A trion with unlike holes: a lower bound from the local energy, built term by term

Particles 1, 2 and 3 move with masses 20, 25 and 1 and charges 1, 1 and −1, and their centre of mass is at rest. The distances of 1 and 2 from 3 are a and b, and from each other u. Throughout, ∇² stands for Σ∇ᵢ²/mᵢ and ∇f·∇g for Σ∇ᵢf·∇ᵢg/mᵢ, summed over the moving particles. E is the ground-state energy. In units with ħ = 1, in which the Coulomb energy of unit charges at unit distance is 1,
  H = −∇²/2 + V, with V = −1/a − 1/b + 1/u.
A large variational calculation gives E ≈ −0.540109 (computed), and the continuum starts at −25/52. The task is to prove a lower bound without a basis set.

The configurations are |a − b| ≤ u ≤ a + b. The cosines of the triangle's angles at 1, 2 and 3 are c₁ = (a² + u² − b²)/(2au), c₂ = (b² + u² − a²)/(2bu) and c = (a² + b² − u²)/(2ab). The lowest state is unique and has no nodes, so it is a function of a, b and u. With Δ = ∇²,
  |∇a|² = 21/20, |∇b|² = 26/25, |∇u|² = 9/100, ∇a·∇b = c, ∇a·∇u = c₁/20, ∇b·∇u = c₂/25, Δa = 21/(10a), Δb = 52/(25b), Δu = 9/(50u).

The local energy of φ = exp(−S) is
  W = Hφ/φ = V + ΔS/2 − |∇S|²/2.
For any state ψ of this form, integration by parts gives ⟨ψ|H − W|ψ⟩ = ∫|∇ψ − ψ∇φ/φ|²/2 ≥ 0, so E ≥ inf W (Barta's inequality). Here S must be finite inside the region. It may have cusps, but no kink across a surface, which would add a delta function to W. W is concave in the coefficients of S, so optimizing them is a convex problem with one constraint for each configuration, and only a few constraints are active. Adding a multiple of f to S changes W at the rate Δf/2 − ∇S·∇f. It can raise the best bound by at most its coefficient times the sum of these rates, weighted by the active constraints' Lagrange multipliers. Limits are for ε → 0⁺. Where W diverges, the constraint is that its leading coefficient is not negative, and the rates are those of that coefficient. The rates use the printed coefficients. Multipliers and optimized values are only computed. The multipliers add up to 1, apart from those where W diverges, and negligible ones are left out. “Proved” means that W ≥ the bound, with its denominators cleared, was verified rigorously for all configurations by Bernstein subdivision. Proved bounds are rounded down, and the gaps and their percentages come from the bounds and E as printed.

Start with S = αa + βb + γu, for which
  W = (21α − 20)/(20a) + (26β − 25)/(25b) + (9γ + 100)/(100u) − 21α²/40 − 13β²/25 − 9γ²/200 − αβc − αγc₁/20 − βγc₂/25.
With γ = 0, β = 0.97 and α = 0.96, E ≥ −1.91 is proved, which leaves a gap of 1.4 to the computed E.
At the optimum, the active constraints are:
  (1) a = 1/ε + 2, b = 2, u = 1/ε (particle 1 far away, in line on the same side of 3): W → −21α²/40 − αβ − αγ/20 − 13β²/25 + βγ/25 − 9γ²/200 + 13β/25 − 1/2, multiplier 0.5
  (2) a = 2, b = 1/ε + 2, u = 1/ε (particle 2 far away, in line on the same side of 3): W → −21α²/40 − αβ + αγ/20 − 13β²/25 − βγ/25 − 9γ²/200 + 21α/40 − 1/2, multiplier 0.5
  (3) a = 2 + ε, b = ε, u = 2 (particle 2 at 3, in line on the same side of 3): εW → 1.04β − 1, multiplier 1.6
  (4) a = ε, b = 2 + ε, u = 2 (particle 1 at 3, in line on the same side of 3): εW → 1.05α − 1, multiplier 1.6
Constraint (1) lies on a = 1/ε + ℓ, b = ℓ, u = 1/ε for some ℓ, where
  W → (26β − 25)/(25ℓ) − 21(α + 20β/21 + γ/21)²/40 − 23(β − γ)²/525.

Each new term comes from a scan of simple ones, with constants sized from the variational wave function. Every candidate in turn is added, with all the coefficients roughly optimized, and one is picked by how much of the gap it closes, with a penalty for a long Δf. The other candidates shown are sampled afterwards, favouring those that gain, but leaving out any that beat it or nearly tie. Pairs of the candidates shown are tried too, though some may be skipped. A pair is kept only if it looks clearly better than those tried that include the term picked and have no tiny coefficient. The search also tries dropping a term that it added earlier, or changing any constant in it. These tries are reported only when they are adopted.

Round 1. About 190 candidates are tried for a term δf, including these:
  f = a²/(b + u), Δf = 63/(10(b + u)) − 52a²/(25b(b + u)²) − 9a²/(50u(b + u)²) − a(20c + c₁)/(5(b + u)²) + a²(113 + 8c₂)/(50(b + u)³).
  f = (u − a)/(0.5 + b), Δf = −21/(10a(0.5 + b)) + 9/(50u(0.5 + b)) − 52(u − a)/(25b(0.5 + b)²) + 2(25c − c₂)/(25(0.5 + b)²) + 52(u − a)/(25(0.5 + b)³).
  f = ab/(a + b), Δf = (104a⁴ + 100a³b + 100ab³ − 100abu² + 105b⁴)/(50ab(a + b)³).
  f = b²/(20 + a + u), Δf = 156/(25(20 + a + u)) − 21b²/(10a(20 + a + u)²) − 9b²/(50u(20 + a + u)²) − 4b(25c + c₂)/(25(20 + a + u)²) + b²(57 + 5c₁)/(25(20 + a + u)³).
  f = b²/(a + u), Δf = 156/(25(a + u)) − 21b²/(10a(a + u)²) − 9b²/(50u(a + u)²) − 4b(25c + c₂)/(25(a + u)²) + b²(57 + 5c₁)/(25(a + u)³).
With all the coefficients optimized again:
  f | rates at (1), (2), (3), (4) | weighted sum | best δ | bound
  a²/(b + u) | −2.5, 0, −1.0, 0 | −2.9 | −0.17 | −1.63
  (u − a)/(0.5 + b) | 0.36, 0, 0, −0.42 | −0.49 | no gain (meaning under about 1% of what is left to gain)
  ab/(a + b) | −1.4, −1.5, 1.0, 1.1 | 1.9 | 0.25 | −1.42
  b²/(20 + a + u) | 0, −2.5, 0, −0.0087 | −1.3 | no gain
  b²/(a + u) | 0, −2.5, 0, −1.1 | −3.0 | −0.17 | −1.63
Keep ab/(a + b), so that S = αa + βb + γu + δab/(a + b).
With δ = 0.25, γ = 0.4, β = 0.72 and α = 0.71, E ≥ −1.45 is proved, which leaves a gap of 0.91.
At the optimum, the active constraints are:
  (1) a = 1/ε + 2, b = 2, u = 1/ε (particle 1 far away, in line on the same side of 3): multiplier 1
  (2) a = ε, b = ε, u = 2ε (both at 3, in line on opposite sides of 3): εW → 21α/20 + 26β/25 + 9γ/200 + 9δ/800 − 3/2, multiplier 0.83
  (3) a = ε, b = 2 + ε, u = 2 (particle 1 at 3, in line on the same side of 3): εW → 1.05α + 1.05δ − 1, multiplier 0.81
  (4) a = 2 + ε, b = ε, u = 2 (particle 2 at 3, in line on the same side of 3): εW → 1.04β + 1.04δ − 1, multiplier 0.29

Round 2. About 190 candidates are tried for a term ηf, including these:
  f = u²/(2 + a + b + u), Δf = 27/(50(2 + a + b + u)) − 21u²/(10a(2 + a + b + u)²) − 52u²/(25b(2 + a + b + u)²) − u(27 + 10c₁ + 8c₂)/(50(2 + a + b + u)²) + u²(109 + 100c + 5c₁ + 4c₂)/(25(2 + a + b + u)³).
  f = ln(1 + a + b), Δf = 21/(10a(1 + a + b)) + 52/(25b(1 + a + b)) − (209 + 200c)/(100(1 + a + b)²).
  f = bu/(5 + b + u), Δf = 9b/(50u(5 + b + u)) + 52u/(25b(5 + b + u)) + 2c₂/(25(5 + b + u)) − b(9 + 2c₂)/(25(5 + b + u)²) − 2u(52 + c₂)/(25(5 + b + u)²) + bu(113 + 8c₂)/(50(5 + b + u)³).
  f = ab/(1 + a + b), Δf = 52a/(25b(1 + a + b)) + 21b/(10a(1 + a + b)) + 2c/(1 + a + b) − 2a(52 + 25c)/(25(1 + a + b)²) − b(21 + 10c)/(5(1 + a + b)²) + ab(209 + 200c)/(50(1 + a + b)³).
  f = bu/(20 + b + u), Δf = 9b/(50u(20 + b + u)) + 52u/(25b(20 + b + u)) + 2c₂/(25(20 + b + u)) − b(9 + 2c₂)/(25(20 + b + u)²) − 2u(52 + c₂)/(25(20 + b + u)²) + bu(113 + 8c₂)/(50(20 + b + u)³).
  f = ln(5 + (u − a)²), Δf = −21(u − a)/(5a(5 + (u − a)²)) + 9(u − a)/(25u(5 + (u − a)²)) + (57 − 5c₁)/(25(5 + (u − a)²)) + 2(5c₁ − 57)(u − a)²/(25(5 + (u − a)²)²).
The rates are left out, because not all their weighted sums are reliable.
With all the coefficients optimized again:
  f | best η | bound
  u²/(2 + a + b + u) | 0.34 | −1.29
  ln(1 + a + b) | 0.99 | −0.81
  bu/(5 + b + u) | no gain
  ab/(1 + a + b) | −1.3 | −1.41
  bu/(20 + b + u) | no gain
  ln(5 + (u − a)²) | no gain
Keep ln(1 + a + b), so that S = αa + βb + γu + δab/(a + b) + η ln(1 + a + b).
With η = 1, δ = 1.1, γ = 0.7, β = 0.07 and α = 0.06, E ≥ −0.83 is proved, which leaves a gap of 0.29.
At the optimum, the active constraints are:
  (1) a = 2.7, b = 0.59, u = 2.11 (in line on the same side of 3): multiplier 0.33
  (2) a = 0.59, b = 2.71, u = 2.12 (in line on the same side of 3): multiplier 0.32
  (3) a = 0.76, b = 0.76, u = 1.24 (109° apart as seen from 3): multiplier 0.32
  (4) a = 1/ε, b = 1/ε² + 1/ε, u = 1/ε² (both far away, in line on the same side of 3): W → −21α²/40 − αβ + αγ/20 − 21αδ/20 − 13β²/25 − βγ/25 − βδ − 9γ²/200 + γδ/20 − 21δ²/40, multiplier 0.03

Round 3. About 180 candidates are tried for a term ζf, including these:
  f = (a − b)²/(10 + u)², Δf = 21(a − b)/(5a(10 + u)²) − 104(a − b)/(25b(10 + u)²) + (209 − 200c)/(50(10 + u)²) − 9(a − b)²/(25u(10 + u)³) + 2(4c₂ − 5c₁)(a − b)/(25(10 + u)³) + 27(a − b)²/(50(10 + u)⁴).
  f = (a − b)²/(1 + u), Δf = 21(a − b)/(5a(1 + u)) − 104(a − b)/(25b(1 + u)) + (209 − 200c)/(50(1 + u)) − 9(a − b)²/(50u(1 + u)²) + (4c₂ − 5c₁)(a − b)/(25(1 + u)²) + 9(a − b)²/(50(1 + u)³).
  f = b²/(5 + a + u), Δf = 156/(25(5 + a + u)) − 21b²/(10a(5 + a + u)²) − 9b²/(50u(5 + a + u)²) − 4b(25c + c₂)/(25(5 + a + u)²) + b²(57 + 5c₁)/(25(5 + a + u)³).
  f = b²/(2 + a + u), Δf = 156/(25(2 + a + u)) − 21b²/(10a(2 + a + u)²) − 9b²/(50u(2 + a + u)²) − 4b(25c + c₂)/(25(2 + a + u)²) + b²(57 + 5c₁)/(25(2 + a + u)³).
With all the coefficients optimized again:
  f | rates at (1), (2), (3), (4) | weighted sum | best ζ | bound
  (a − b)²/(10 + u)² | −0.040, −0.041, 0.022, 0 | −0.019 | −5.4 | −0.727
  (a − b)²/(1 + u) | −1.9, −1.9, 1.2, −0.0078 | −0.85 | −0.27 | −0.641
  b²/(5 + a + u) | 0.14, −0.72, 0.33, −1.3 | −0.12 | −0.054 | −0.811
  b²/(2 + a + u) | 0.20, −1.3, 0.58, −1.3 | −0.20 | −0.099 | −0.804
Keep (a − b)²/(1 + u), so that S = αa + βb + γu + δab/(a + b) + η ln(1 + a + b) + ζ(a − b)²/(1 + u).
With ζ = −0.27, η = 0.4, δ = 0, γ = 0.09, β = 0.564 and α = 0.553, E ≥ −0.643 is proved, which leaves a gap of 0.10.
At the optimum, the active constraints are:
  (1) a = 2.04, b = 0.74, u = 1.94 (72° apart as seen from 3): multiplier 0.535
  (2) a = 0.73, b = 2.03, u = 1.92 (71° apart as seen from 3): multiplier 0.39
  (3) a = 1.009/ε, b = 1/ε, u = 0.009/ε (both far away, in line on the same side of 3): multiplier 0.07
  (4) a = 1/ε², b = 1/ε, u = 1/ε² + 1/ε (both far away, in line on opposite sides of 3): multiplier 0.005
  (5) a = ε², b = ε + ε², u = ε (both at 3, in line on the same side of 3): ε²W → 1.05α + 1.05δ + 1.05η − 1, multiplier 0.057

Round 4. The term ab/(a + b) now adds little, as the others alone can reach −0.641.
Drop it, so that S = αa + βb + γu + η ln(1 + a + b) + ζ(a − b)²/(1 + u).
With ζ = −0.26, η = 0.4, γ = 0.2, β = 0.565 and α = 0.553, E ≥ −0.644 is proved, which leaves a gap of 0.10.
At the optimum, the active constraints are:
  (1) a = 2.06, b = 0.75, u = 1.95 (71° apart as seen from 3): multiplier 0.545
  (2) a = 0.73, b = 2.03, u = 1.92 (71° apart as seen from 3): multiplier 0.38
  (3) a = 2/ε, b = 1/ε, u = 1/ε (both far away, in line on the same side of 3): W → −21α²/40 − αβ − αγ/20 − αζ/20 − 13β²/25 + βγ/25 + βζ/25 − 9γ²/200 − 9γζ/100 − 9ζ²/200, multiplier 0.07
  (4) a = 1/ε², b = 1/ε, u = 1/ε² + 1/ε (both far away, in line on opposite sides of 3): W → −0.525α² + αβ − 0.05αγ − 4.05αζ − 0.52β² − 0.04βγ + 4.12βζ − 0.045γ² + 0.07γζ − 8.205ζ², multiplier 0.005
  (5) a = ε², b = ε + ε², u = ε (both at 3, in line on the same side of 3): ε²W → 1.05α + 1.05η − 1, multiplier 0.061

Round 5. About 180 candidates are tried for a term δf, including these:
  f = abu/(2 + a + b + u)².
  f = ln(20 + a²), Δf = 63/(10(20 + a²)) − 21a²/(5(20 + a²)²).
  f = u/(1 + a + b), Δf = 9/(50u(1 + a + b)) − (5c₁ + 4c₂)/(50(1 + a + b)²) − 21u/(10a(1 + a + b)²) − 52u/(25b(1 + a + b)²) + u(209 + 200c)/(50(1 + a + b)³).
  f = ab/(1 + a + b)², Δf = 52a/(25b(1 + a + b)²) + 21b/(10a(1 + a + b)²) + 2c/(1 + a + b)² − 4a(52 + 25c)/(25(1 + a + b)³) − 2b(21 + 10c)/(5(1 + a + b)³) + 3ab(209 + 200c)/(50(1 + a + b)⁴).
  f = (u − a)/(20 + a + u), Δf = −21/(10a(20 + a + u)) + 9/(50u(20 + a + u)) − 21(u − a)/(10a(20 + a + u)²) − 9(u − a)/(50u(20 + a + u)²) + 48/(25(20 + a + u)²) + (57 + 5c₁)(u − a)/(25(20 + a + u)³).
One more from the sample is left out, because its weighted sum of rates is unreliable.
With all the coefficients optimized again:
  f | rates at (1), (2), (3), (4), (5) | weighted sum | best δ | bound
  abu/(2 + a + b + u)² | −0.0048, −0.0017, −0.071, −0.28, 0 | −0.0096 | no gain
  ln(20 + a²) | −0.013, 0.074, 0, 0, 0 | 0.021 | no gain
  u/(1 + a + b) | 0.085, 0.083, 0, 0, 0 | 0.078 | 0.93 | −0.607
  ab/(1 + a + b)² | −0.029, −0.026, 0, 0, 0 | −0.026 | −0.27 | −0.638
  (u − a)/(20 + a + u) | 0.0118, −0.0144, 0, 0, −0.0525 | −0.0022 | no gain
Keep u/(1 + a + b), so that S = αa + βb + γu + η ln(1 + a + b) + ζ(a − b)²/(1 + u) + δu/(1 + a + b).
With δ = 0.9, ζ = −0.26, η = 0.9, γ = −0.04, β = 0.55 and α = 0.535, E ≥ −0.61 is proved, which leaves a gap of 0.070.

So far, S = 0.535a + 0.55b − 0.04u + 0.9 ln(1 + a + b) − 0.26(a − b)²/(1 + u) + 0.9u/(1 + a + b)
gives E ≥ −0.61. The gap is 5.1% of the first one, and 120% of the binding energy. Optimized, all the terms give −0.607, and leaving out one that was added earlier would give:
  without ln(1 + a + b): −1.87
  without (a − b)²/(1 + u): −1.87

The search went further. Those steps are left out, as each gained little or was not proved, but they did lead to a better bound. The best one proved is E ≥ −0.602, which leaves a gap of 0.062, and comes from
  S = 0.53a + 0.54b − 1.5u + 0.93 ln(1 + a + b) − 0.25(a − b)²/(1 + u) + 0.9u/(1 + a + b) + 2u²/(3 + u).